A Delsarte–Yudin test of an eigenspace embedding of the triangular graph T(11) as a ground state of 1/r⁶ on S⁴³

N = 55 classical particles lie on the unit sphere in ℝ⁴⁴, and r is the chord between two. The energy E sums 1/r⁶ over all 1485 pairs, and E₀ is its minimum. The candidate is the vertices of the triangular graph T(11), which is distance-regular with intersection array {18, 8; 1, 4}, projected on the eigenspace −2 of its adjacency matrix and normalized.

Bounds are rounded outwards (lower ones down, upper ones up). Unlike other decimals, differences from a bound (also as percentages) use its printed value.

A vertex has 18, 36 others at graph distances 1, 2. The eigenvalue equation for the inner products t_i at distance i reads 18t₁ = −2, 1 + 9t₁ + 8t₂ = −2t₁, so they are −1/9, 1/36. Their squares sum to 5/4 over all vertices, which confirms the dimension 55/(5/4) = 44.

With t = x·y = 1 − r²/2, a pair has f(t) = 1/(2 − 2t)³. The zonal polynomials of S⁴³ are P₁ = t, P₂ = (44t² − 1)/43, P₃ = (46t³ − 3t)/43, … Decimals are calculated from unrounded values, and then rounded.
t | partners n | f | P₂ | P₃
−1/9 | 18 | 729/8000 | −37/3483 | 197/31347
1/36 | 36 | 5832/42875 | −313/13932 | −1921/1003104
So E/N = ½ Σ n f = 8968887/2744000. The candidate's structure factors S_k = 1 + Σ n P_k are S₁ = 0, S₂ = 0, S₃ = 29095/27864, so it's a 2-design. Any configuration's S_k are sums of squares, and for h = Σ c_k P_k,
2E/N = 55c₀ − h(1) + Σ n (f − h) + Σ_(k≥1) c_k S_k.
A bound needs h ≤ f and c₁, c₂, … ≥ 0.

Interpolating f at its own −1/9, −1/9, 1/36, 1/36 gives Newton coefficients 729/8000, 19683/80000, 0.556059, 0.996922, and h = 0.142029 + 0.440777 P₁ + 0.732862 P₂ + 0.931906 P₃. It proves E₀/N ≥ 2.7820, and misses the candidate by (c₃S₃)/2 ≈ 0.487.

In an ideal 2-design, the 54 partners would have Σt = −1, Σt² = 1/4. Radau quadrature puts them at −1 and the root of 212t + 3, that is at −1, −0.0142, with weights 0.24, 53.76. Let h touch f nearby. The divided differences of f at −1, −1/50, −1/50 are
order 0: 1/64, 15625/132651, 15625/132651
order 1: 0.10425, 0.346442
order 2: 0.247134
Newton's products expand as
t + 1 = 1 + P₁
(t + 1)(t + 1/50) = 47/1100 + (51/50) P₁ + (43/44) P₂
So h = 0.130435 + 0.356327 P₁ + 0.241518 P₂. The slack f − h = (625/36081072)(t + 1)(t + 1/50)²(26269 − 37068t + 14267t²)/(1 − t)³ is nonnegative on [−1, 1). Hence E₀/N ≥ (55c₀ − h(1))/2 ≈ (55 × 0.130435 − 0.72828)/2, and
3.2228 ≤ E₀/N ≤ 3.2686.

These bounds differ by 0.0458, which is 6.9% of the 0.661 saved over random positions. Of the slack, 56.0% comes from t = −1/9 and 44.0% from t = 1/36. The candidate is not a ground state: numerical descent reaches a verified E/N ≤ 3.2425, which is below the candidate's E/N by 0.0260, or 57% of the gap. So 3.2228 ≤ E₀/N ≤ 3.2425.

Lower degrees give 3.194 (degree 1, contacts at −0.019).